Free energy of the hard-core lattice gas on the trillium lattice

The infinite trillium lattice has sites A, B, C and D in each cell (x,y,z). The bonds are A–B, A–B(0,1,0), A–C, A–C(0,0,−1), A–D(0,1,−1), A–D(1,1,−1), B–C, B–C(−1,0,0), B–D, B–D(0,0,−1), C–D(1,0,0), C–D(1,1,0) and their translates, where a bare letter means cell 0. Each site holds n = 0 or 1 particles. The Boltzmann weight has a factor (1 − nᵢnⱼ) for each bond and (1/3)^nᵢ for each site. Z sums these weights on a box of N sites with free boundaries. Bound p = lim (ln Z)/N, which is −βf per site.

Bounds are rounded outwards (lower ones down, upper ones up). Gaps and percentages come from the printed numbers.

Give the states 0, 1 independent probabilities (1, 0) on A, B and C; (3/4, 1/4) on D, which breaks no exclusion. By Gibbs–Bogoliubov, p is at least any state's entropy plus its mean log weight, here 0.1406 + (1/16) ln(1/3), so p ≥ 0.0719.

Order the sites by z, then y, then x, then letter, and write the weight as a product of one factor W per site, which depends on that site and on a few earlier ones, its shield. Summing over the last site turns its W into a number R(shield), and so on backwards, so each site multiplies Z by between min R and max R. Moving a positive factor from some sites in one W to their translates in another leaves p unchanged, and can make R more even. Each site is numbered 0, and its shield 1, 2, … is the first k of its list, but always includes those before the semicolon, with which it interacts.
A: D(1,1,−1), D(0,1,−1), C(0,0,−1); C(−1,0,0), A(0,−1,0), D(0,0,−1), C(0,−1,0), D(0,2,−1), A(1,−1,0), D(1,0,−1)
B: A, C(−1,0,0), A(0,−1,0), D(0,0,−1); C(−1,−1,0), C(0,−1,0), A(1,−1,0), D(1,0,−1), D(−1,0,0), D(1,1,−1)
C: B, A; C(0,−1,0), A(1,−1,0), D(1,0,−1), D(1,1,−1), C(−1,0,0), C(1,−1,0), D(2,1,−1), C(1,0,−1)
D: B, C(−1,0,0), C(−1,−1,0); C(0,−1,0), D(−1,0,0), C, D(0,−1,0), D(−1,−1,0), D(1,−1,0), C(1,−1,0)
States that break an exclusion within the shield cannot occur, and are left out.

With nothing moved, only the sites that interact with site 0 matter.
A: With the exclusion already obeyed on 1–3, W = (1 − n₀n₁)(1 − n₀n₂)(1 − n₀n₃) · (1/3)^n₀, so R(000) = 1 + 1/3 = 4/3, and otherwise R = 1.
B: With the exclusion already obeyed on 3–4, W = (1 − n₀n₁)(1 − n₀n₂)(1 − n₀n₃)(1 − n₀n₄) · (1/3)^n₀, so R(0000) = 1 + 1/3 = 4/3, and otherwise R = 1.
C: With the exclusion already obeyed on 1–2, W = (1 − n₀n₁)(1 − n₀n₂) · (1/3)^n₀, so R(00) = 1 + 1/3 = 4/3, R(01) = R(10) = 1.
D: With the exclusion already obeyed on 1–2, W = (1 − n₀n₁)(1 − n₀n₂)(1 − n₀n₃) · (1/3)^n₀, so R(000) = 1 + 1/3 = 4/3, and otherwise R = 1.
Hence 1 × 1 × 1 × 1 ≤ e^(4p) ≤ 4/3 × 4/3 × 4/3 × 4/3, and 0.000 ≤ p ≤ 0.288.

At k = 2, move factors from 3 of A to 0 of C; 1 of A to 0 of D; 2 of A to 0 of D; 4 of B to 0 of D; 2 of C to 0 of A; 1 of C to 0 of B and 1 of D to 0 of B.
A: With the exclusion already obeyed on 1–3, W = (1 − n₀n₁)(1 − n₀n₂)(1 − n₀n₃) · (1/3)^n₀ · (9/8)^(n₁ + n₂ + n₃) · (7/9)^n₀, so R(000) = 1 + 7/27 = 34/27, R(001) = R(010) = R(100) = 9/8, R(011) = R(110) = 81/64.
B: With the exclusion already obeyed on 3–4, W = (1 − n₀n₁)(1 − n₀n₂)(1 − n₀n₃)(1 − n₀n₄) · (1/3)^n₀ · (6/5)^(−n₀ + n₄) · (7/9)^n₀, so R(0000) = 1 + 35/162 = 197/162, R(0001) = R(0101) = R(1001) = R(1101) = 6/5, and otherwise R = 1.
C: With the exclusion already obeyed on 1–2, W = (1 − n₀n₁)(1 − n₀n₂) · (1/3)^n₀ · (8/9)^n₀ · (9/7)^(n₁ + n₂), so R(00) = 1 + 8/27 = 35/27, R(01) = R(10) = 9/7.
D: With the exclusion already obeyed on 1–2, W = (1 − n₀n₁)(1 − n₀n₂)(1 − n₀n₃) · (1/3)^n₀ · (8/9)^(2n₀) · (5/6)^(n₀ − n₁), so R(000) = 1 + 160/729 = 889/729, R(001) = R(010) = R(011) = 1, R(100) = R(101) = 6/5.
Hence 9/8 × 1 × 9/7 × 1 ≤ e^(4p) ≤ 81/64 × 197/162 × 35/27 × 889/729, and 0.092 ≤ p ≤ 0.223.

Next, arbitrary moved factors are optimized for each side separately, the lower one by a local search. The upper bound is then the Markov entropy decomposition, which replaces the entropy per site by that of a site given its shield. Gaps are relative to Δ ≈ 0.183, the midpoint of the best bounds.
k | shield states | p ≥ | p ≤ | gap/Δ | time
2 | 27 | 0.177 | 0.202 | 14% | 0.2 s
3 | 30 | 0.177 | 0.202 | 14% | 0.2 s
4 | 48 | 0.177 | 0.202 | 14% | 0.2 s
5 | 90 | 0.177 | 0.190 | 7.1% | 0.3 s
6 | 146 | 0.1782 | 0.1854 | 3.9% | 0.5 s
7 | 248 | 0.1788 | 0.1853 | 3.6% | 0.5 s
8 | 432 | 0.1798 | 0.1851 | 2.9% | 0.8 s
9 | 804 | 0.1807 | 0.1849 | 2.3% | 1 s
10 | 1,240 | 0.1815 | 0.1845 | 1.6% | 2 s

The Bethe approximation, 0.1859, lies 0.77% of Δ above the best upper bound. At k = 8, the upper bound is 0.288 with nothing moved, 0.2013 with one-site factors, 0.1858 with pairs and 0.1851 with triples, as with all factors.

The local distribution that attains the k = 10 upper bound has, uncertified, ⟨nᵢ⟩ = 0.119, against 0.063 in the product state. With the weight (1/3)^(nᵢ) changed to w^(nᵢ), the bounds on p are these.
w | product state ≥ | k = 8 ≥ | k = 8 ≤
1/8 | – | 0.09123 | 0.09202
1/5 | 0.045 | 0.1285 | 0.1306
1/4 | 0.055 | 0.1495 | 0.1527
1/3 | 0.071 | 0.1798 | 0.1851
2/5 | 0.084 | 0.2009 | 0.2080
1/2 | 0.101 | 0.2285 | 0.2385
2/3 | 0.127 | 0.267 | 0.283